The saturation field of a Heisenberg magnet on a graph of six sites and ten bonds

Site i has spin sᵢ and spin vector Sᵢ (ħ = 1). When −BΣᵢ Sᵢᶻ is added, the fully polarized state is a ground state exactly when B ≥ B*. Enclose B* for
  (a) H = 2S₁·S₂ + 2S₁·S₃ + 3S₂·S₃ + 2S₂·S₄ + S₂·S₅ + S₂·S₆ + 2S₃·S₄ + S₃·S₅ + S₃·S₆ + 3S₅·S₆, with spin 1 on sites 1, 2, 3 and 4; 1/2 on sites 5 and 6
  (b) H = S₁·S₂ + S₁·S₃ + S₂·S₃ + S₂·S₄ + S₂·S₅ + S₂·S₆ + S₃·S₄ + S₃·S₅ + S₃·S₆ + S₅·S₆, with all spins 3/2
  (c) H = S₁·S₂ + S₁·S₃ + S₂·S₃ + S₂·S₄ + S₂·S₅ + S₂·S₆ + S₃·S₄ + S₃·S₅ + S₃·S₆ + S₅·S₆, with spin 1 on sites 1 and 4; 1/2 on sites 2, 3, 5 and 6
  (d) H = S₁·S₂ + S₁·S₃ + 2S₂·S₃ + S₂·S₄ + 2S₂·S₅ + 2S₂·S₆ + S₃·S₄ + 2S₃·S₅ + 2S₃·S₆ + S₅·S₆, with all spins 3/2

(a) Put nᵢ = sᵢ − Sᵢᶻ ≥ 0 and let J be the couplings. Counted from the polarized state, the energy is Σ Jnᵢnⱼ + Σ (B − Σⱼ Jsⱼ)nᵢ plus the transverse exchange. With |A|² = A†A, that exchange is the cross part of W/2, where
  W = (1/7)|7S₁⁺ + 2S₂⁺ + 2S₃⁺|² + (1/7)|2S₂⁺ + 2S₃⁺ + 7S₄⁺|² + (1/91)|13S₂⁺ + 13S₃⁺ + 7S₅⁺ + 7S₆⁺|² + (4/611)|47S₅⁺ + 8S₆⁺|² + (660/47)|S₆⁺|².
The rest of W is Σ κᵢSᵢ⁻Sᵢ⁺, and Sᵢ⁻Sᵢ⁺ = nᵢ(2sᵢ + 1 − nᵢ) ≤ 2sᵢnᵢ. Both W and Σ Jnᵢnⱼ are nonnegative and can be dropped. So no number of flips lowers the energy once B ≥ Σⱼ Jsⱼ + κᵢsᵢ at every site:
site | Σⱼ Jsⱼ | κᵢ | field
1 | 4 | 7 | 11
2 | 8 | 4/7 + 4/7 + 13/7 = 3 | 11
3 | 8 | 4/7 + 4/7 + 13/7 = 3 | 11
4 | 4 | 7 | 11
5 | 7/2 | 7/13 + 188/13 = 15 | 11
6 | 7/2 | 7/13 + 256/611 + 660/47 = 15 | 11
So B* ≤ 11.

One magnon, made by Σ uᵢSᵢ⁻, lowers the energy if B < Σ Jsᵢsⱼ(uᵢ − uⱼ)²/Σ sᵢuᵢ². With u = (0, 1, −1, 0, 0, 0),
  B* ≥ [10·1² + 3·2²]/[2·1²] = 11. The bounds meet, so B* = 11.

(b) Now
  W = (1/4)|4S₁⁺ + S₂⁺ + S₃⁺|² + (1/4)|S₂⁺ + S₃⁺ + 4S₄⁺|² + (1/2)|S₂⁺ + S₃⁺ + 2S₅⁺ + 2S₆⁺|² + |S₅⁺ − S₆⁺|².
It is enough that B reach these fields:
site | Σⱼ Jsⱼ | κᵢ | field
1 | 3 | 4 | 9
2 | 15/2 | 1/4 + 1/4 + 1/2 = 1 | 9
3 | 15/2 | 1/4 + 1/4 + 1/2 = 1 | 9
4 | 3 | 4 | 9
5 | 9/2 | 2 + 1 = 3 | 9
6 | 9/2 | 2 + 1 = 3 | 9
So B* ≤ 9.

With u = (0, 1, −1, 0, 0, 0),
  B* ≥ [18·1² + (9/4)·2²]/[3·1²] = 9. The bounds meet, so B* = 9.

(c) Now
  W = (1/3)|3S₁⁺ + S₂⁺ + S₃⁺|² + (1/3)|S₂⁺ + S₃⁺ + 3S₄⁺|² + (1/3)|S₂⁺ + S₃⁺ + 3S₅⁺ + 3S₆⁺|² + 2|S₅⁺ − S₆⁺|².
It is enough that B reach these fields:
site | Σⱼ Jsⱼ | κᵢ | field
1 | 1 | 3 | 4
2 | 7/2 | 1/3 + 1/3 + 1/3 = 1 | 4
3 | 7/2 | 1/3 + 1/3 + 1/3 = 1 | 4
4 | 1 | 3 | 4
5 | 3/2 | 3 + 2 = 5 | 4
6 | 3/2 | 3 + 2 = 5 | 4
So B* ≤ 4.

With u = (0, 1, −1, 0, 0, 0),
  B* ≥ [3·1² + (1/4)·2²]/[1²] = 4. The bounds meet, so B* = 4.

(d) Now
  W = (1/8)|8S₁⁺ + S₂⁺ + S₃⁺|² + (1/8)|S₂⁺ + S₃⁺ + 8S₄⁺|² + (1/5)|2S₂⁺ + 2S₃⁺ + 5S₅⁺ + S₆⁺|² + (8/15)|S₂⁺ + S₃⁺ + 3S₆⁺|² + (5/12)|S₂⁺ + S₃⁺|².
It is enough that B reach these fields:
site | Σⱼ Jsⱼ | κᵢ | field
1 | 3 | 8 | 15
2 | 12 | 1/8 + 1/8 + 4/5 + 8/15 + 5/12 = 2 | 15
3 | 12 | 1/8 + 1/8 + 4/5 + 8/15 + 5/12 = 2 | 15
4 | 3 | 8 | 15
5 | 15/2 | 5 | 15
6 | 15/2 | 1/5 + 24/5 = 5 | 15
So B* ≤ 15.

With u = (0, 1, −1, 0, 0, 0),
  B* ≥ [27·1² + (9/2)·2²]/[3·1²] = 15. The bounds meet, so B* = 15.